A wire with nine sharp bends

A hard-walled strip of width 1 has mitred corners. Its centre line comes from infinity, turns 120° left at A, runs 3, turns 90° right at B, runs 3.5, turns 105° left at C, runs 4, turns 120° right at D, runs 2.5, turns 120° left at E, runs 2, turns 75° right at F, runs 3.5, turns 90° right at G, runs 3.5, turns 90° left at H, runs 1.5, turns 60° right at I, and goes on for ever. Bound the eigenvalues λₙ of −∇² below the continuum's edge π².

Bounds are rounded outwards (lower ones down, upper ones up). Gaps and binding energies come from the printed numbers.

A 60° sector of radius 2 fits into the outer corner at A, out to the inner corner. The first zero of J₃ is below 6.381, so λ₁ ≤ (6.381/2)² ≤ 10.18, too high to show binding.

Let the two leads start 1/4 beyond the first and last inner corners. Cut each lead off. A hard wall at the cut raises the levels. A Robin wall with the coefficient κ = √(t − ε), where t is that lead's threshold, can only lower any level that lies below the energy ε. With ε at the edge, finite elements (Lehmann–Goerisch from below, Ritz from above) bracket the count:

lead kept, in widths | Robin levels ≥ | hard levels ≤ | count | time
0 | 7.492, 7.615, 8.287, 8.646, 8.906, 9.193, 9.255, 9.953 | 7.617, 8.289, 8.524, 8.651, 9.102, 9.312, 9.317, 9.962 | 7 | 1.0 s
1/2 | 7.615, 7.798, 8.287, 8.646, 8.983, 9.207, 9.258, 9.952 | 7.617, 8.044, 8.289, 8.648, 9.065, 9.259, 9.275, 9.961 | 7 | 1.2 s
3/2 | 7.614, 7.898, 8.286, 8.645, 9.019, 9.221, 9.261, 9.950 | 7.617, 7.922, 8.289, 8.648, 9.034, 9.233, 9.267, 9.958 | 7 | 1.2 s

Putting ε at each level gives the lower bounds below, and trial tails that decay at the rate κ give the upper ones. Binding is the edge minus the upper bound.

n | κ | lower | upper | binding/edge | gap/binding
1 | 1.5 | 7.61596 | 7.61632 | 22.8% | 0.016%
2 | 1.398 | 7.9082 | 7.9126 | 19.8% | 0.22%
3 | 1.257 | 8.28777 | 8.28822 | 16.0% | 0.028%
4 | 1.105 | 8.64669 | 8.64709 | 12.4% | 0.033%
5 | 0.9176 | 9.02667 | 9.02725 | 8.53% | 0.069%
6 | 0.8013 | 9.22635 | 9.22715 | 6.51% | 0.12%
7 | 0.7777 | 9.26350 | 9.26448 | 6.13% | 0.16%

So exactly seven levels lie below the edge. By the same method, a lone bend has its lowest level in [9.7195, 9.7199] at 60°, [9.5159, 9.5166] at 75°, [9.1690, 9.1702] at 90°, [8.6429, 8.6454] at 105° and [7.9131, 7.9186] at 120°. So by the upper bounds λ₁ binds 1.15 times as strongly as the sharpest bend alone. The table gives the trial probabilities (uncertified).

n | AB | BC | CD | DE | EF | FG | GH | HI | both ends
1 | <0.1% | <0.1% | 21.5% | 53.6% | 24.3% | 0.6% | <0.1% | <0.1% | <0.1%
2 | 50.3% | 0.3% | <0.1% | <0.1% | <0.1% | <0.1% | <0.1% | <0.1% | 49.4%
3 | <0.1% | 0.4% | 31.8% | 37.0% | 29.0% | 1.8% | <0.1% | <0.1% | <0.1%
4 | 0.6% | 50.7% | 47.7% | 0.7% | 0.3% | <0.1% | <0.1% | <0.1% | <0.1%
5 | <0.1% | <0.1% | <0.1% | <0.1% | 0.1% | 10.6% | 47.6% | 34.4% | 7.3%
6 | <0.1% | <0.1% | <0.1% | 0.2% | 0.4% | 41.7% | 39.0% | 14.2% | 4.5%
7 | 45.6% | 49.9% | 2.5% | <0.1% | <0.1% | <0.1% | <0.1% | <0.1% | 2.0%